Order of two Bloch levels at Γ in a hexagonal lattice with plane group p31m

A particle in the infinite continuum has H = −∇² + V, with

V = 0.1 C₁ − 0.1 C₂ − 0.05 C₃
C₁ = cos x + cos y + cos(x − y)
C₂ = cos(2x − y) + cos(x − 2y) + cos(x + y)
C₃ = sin(2x − y) − sin(x − 2y) − sin(x + y)

The coordinates are the phases bᵢ·r of the cell's reciprocal basis, so ∇² = ∂x² + ∂x∂y + ∂y², with energies in units of ħ²b₁²/2m. Reciprocal vectors G = (h, j) have integer entries, and |G|² = h² + hj + j².

At Bloch vector k = (0, 0), sector A is even under (x, y) → (−x, −x + y) and (y, x). Sector B is odd under (−x, −x + y) and (y, x). Bound their lowest levels, E_A and E_B, and Δ = E_B − E_A.

Bounds are rounded outwards (lower ones down, upper ones up). Percentages, and bounds on Δ for this V, come from the printed numbers.

Term by term V ≥ −(0.1×3 + 0.1×3 + 0.05×3) = −0.75, and subdividing the cell proves V ≥ v = −0.451.

Sector A has symmetrized waves of kinetic energy 0, 1, 3, …, of which seven are needed.

function | kinetic energy t | mean square
f₁ = 1 | 0 | 1
f₂ = cos x + cos y + cos(x − y) | 1 | 3/2
f₃ = cos(2x − y) + cos(x − 2y) + cos(x + y) | 3 | 3/2
f₄ = sin(2x − y) − sin(x − 2y) − sin(x + y) | 3 | 3/2
f₅ = cos 2x + cos 2y + cos(2x − 2y) | 4 | 3/2
f₆ = cos(3x − 2y) + cos(3x − y) + cos(2x − 3y) + cos(2x + y) + cos(x − 3y) + cos(x + 2y) | 7 | 3
f₇ = sin(3x − 2y) + sin(3x − y) − sin(2x − 3y) − sin(2x + y) − sin(x − 3y) − sin(x + 2y) | 7 | 3

C₁f₁ = f₂
C₂f₁ = f₃
C₃f₁ = f₄
Vf₁ = 0.1 f₂ − 0.1 f₃ − 0.05 f₄
C₁f₂ = (3/2) f₁ + f₂ + f₃ + (1/2) f₅
C₂f₂ = f₂ + f₅ + (1/2) f₆
C₃f₂ = (1/2) f₇
Vf₂ = 0.15 f₁ + 0.1 f₃ − 0.05 f₅ − 0.05 f₆ − 0.025 f₇

So f₁ has energy θ = 0, and squared couplings (after normalization) w₂ = 0.1²×(3/2) = 0.015, w₃ = 0.1²×(3/2) = 0.015 and w₄ = 0.05²×(3/2) = 0.00375. Orthogonal to f₁ and f₂, H ≥ t + v ≥ 3 − 0.451 = 2.549. So E = −0.0232 is a lower bound if the Schur complement of H − E on f₁ and f₂ is nonnegative. Each other function lowers that by at most the product of its couplings over t + v − E, which leaves [[a, b], [b, c]], with
a = 0.0232 − 0.01875/2.5722 ≥ 0.01591
c = 1.5348 − 0.015/2.5722 − 0.00375/3.5722 − 0.009375/6.5722 ≥ 1.52649
|b| = |0.15 + 0.015/2.5722| ≤ 0.15584
As a > 0 and ac ≥ b², E_A ≥ −0.0232. From above, f₁ + u f₂ has energy (0.3 u + 1.5 u²)/(1 + 1.5 u²), and u = −0.099 gives E_A ≤ −0.0147.

Sector B starts at t = 1, 4, 7, …, of which seven are needed.

function | t | mean square
g₁ = sin x − sin y − sin(x − y) | 1 | 3/2
g₂ = sin 2x − sin 2y − sin(2x − 2y) | 4 | 3/2
g₃ = cos(3x − 2y) − cos(3x − y) − cos(2x − 3y) + cos(2x + y) + cos(x − 3y) − cos(x + 2y) | 7 | 3
g₄ = sin(3x − 2y) − sin(3x − y) + sin(2x − 3y) − sin(2x + y) − sin(x − 3y) + sin(x + 2y) | 7 | 3
g₅ = sin 3x − sin 3y − sin(3x − 3y) | 9 | 3/2
g₆ = cos(4x − 3y) − cos(4x − y) − cos(3x − 4y) + cos(3x + y) + cos(x − 4y) − cos(x + 3y) | 13 | 3
g₇ = sin(4x − 3y) − sin(4x − y) + sin(3x − 4y) − sin(3x + y) − sin(x − 4y) + sin(x + 3y) | 13 | 3

C₁g₁ = −g₁ + (1/2) g₂
C₂g₁ = g₁ − g₂ − (1/2) g₄
C₃g₁ = (1/2) g₃
Vg₁ = −0.2 g₁ + 0.15 g₂ − 0.025 g₃ + 0.05 g₄
C₁g₂ = (1/2) g₁ − (1/2) g₄ + (1/2) g₅
C₂g₂ = −g₁ + (1/2) g₄ − (1/2) g₇
C₃g₂ = (1/2) g₃ + (1/2) g₆
Vg₂ = 0.15 g₁ − 0.025 g₃ − 0.1 g₄ + 0.05 g₅ − 0.025 g₆ + 0.05 g₇

Here θ = 1 − 0.2 = 0.8, and w₂ = 0.15² = 0.0225, w₃ = 0.025²×2 = 0.00125 and w₄ = 0.05²×2 = 0.005. Keeping g₁ and g₂, with E = 0.7917 below 7 − 0.451:
a = 0.0083 − 0.00625/5.7573 ≥ 0.00721
c = 3.2083 − 0.02125/5.7573 − 0.0025/7.7573 − 0.00625/11.7573 ≥ 3.20375
|b| = |0.15 + 0.00875/5.7573| ≤ 0.15152
As a > 0 and ac ≥ b², E_B ≥ 0.7917. From above, g₁ + u g₂ has energy (0.8 + 0.3 u + 4 u²)/(1 + u²), and u = −0.047 gives E_B ≤ 0.7930.

So far 0.8064 ≤ Δ ≤ 0.8162, which already puts A lower. Now let P project on a sector's n functions of least kinetic energy, listed above or not. Ritz's upper bound ignores the rest. Schur's lower bound keeps the couplings to them, but lowers V to −0.451 among them. Aronszajn's lowers W = V + 0.451 ≥ 0 to WP(PWP)⁻¹PW, and also bounds the second level, which Temple's inequality needs.

sector | n | Ritz (upper) | Schur | Aronszajn | Temple | (upper − best lower)/splitting | time
A | 1 | 0.000 | −0.034 | −0.031 | −0.056 | 3.8% | 3 ms
A | 4 | −0.021997 | −0.022061 | −0.022060 | −0.022315 | 0.0077% | 3 ms
A | 10 | −0.02205530 | −0.02205532 | −0.02205532 | −0.02205544 | 2.5×10⁻⁶% | 3 ms
B | 1 | 0.8000 | 0.7907 | 0.7910 | 0.7898 | 1.1% | 3 ms
B | 4 | 0.7918275 | 0.7918248 | 0.7918249 | 0.7918181 | 0.00032% | 3 ms
B | 10 | 0.79182498 | 0.79182497 | 0.79182497 | 0.79182497 | 1.2×10⁻⁶% | 3 ms

Hence 0.81388027 ≤ Δ ≤ 0.81388030, and A is lower. Among all the levels at this k (uncertified), E_A is band 1 and E_B is band 2.

First-order perturbation theory gives Δ = 0.8. Second order gives 0 − 0.015/1 − 0.01875/3 ≈ −0.02125 for A, which is provably too high, by about 0.099% of |Δ|. For B it gives 0.8 − 0.0225/3 − 0.00625/6 ≈ 0.79146, which is provably too low, by about 0.045% of |Δ|.

With λV in place of V, the two unrounded second-order sums predict Δ ≈ 1 − 0.2 λ + 0.01271 λ².

λ | predicted | certified Δ
−1 | 1.21 | [1.21, 1.22]
0.25 | 0.951 | [0.950, 0.951]
0.5 | 0.903 | [0.903, 0.904]
1 | 0.813 | [0.813, 0.814]
2 | 0.651 | [0.658, 0.659]
4 | 0.403 | [0.430, 0.431]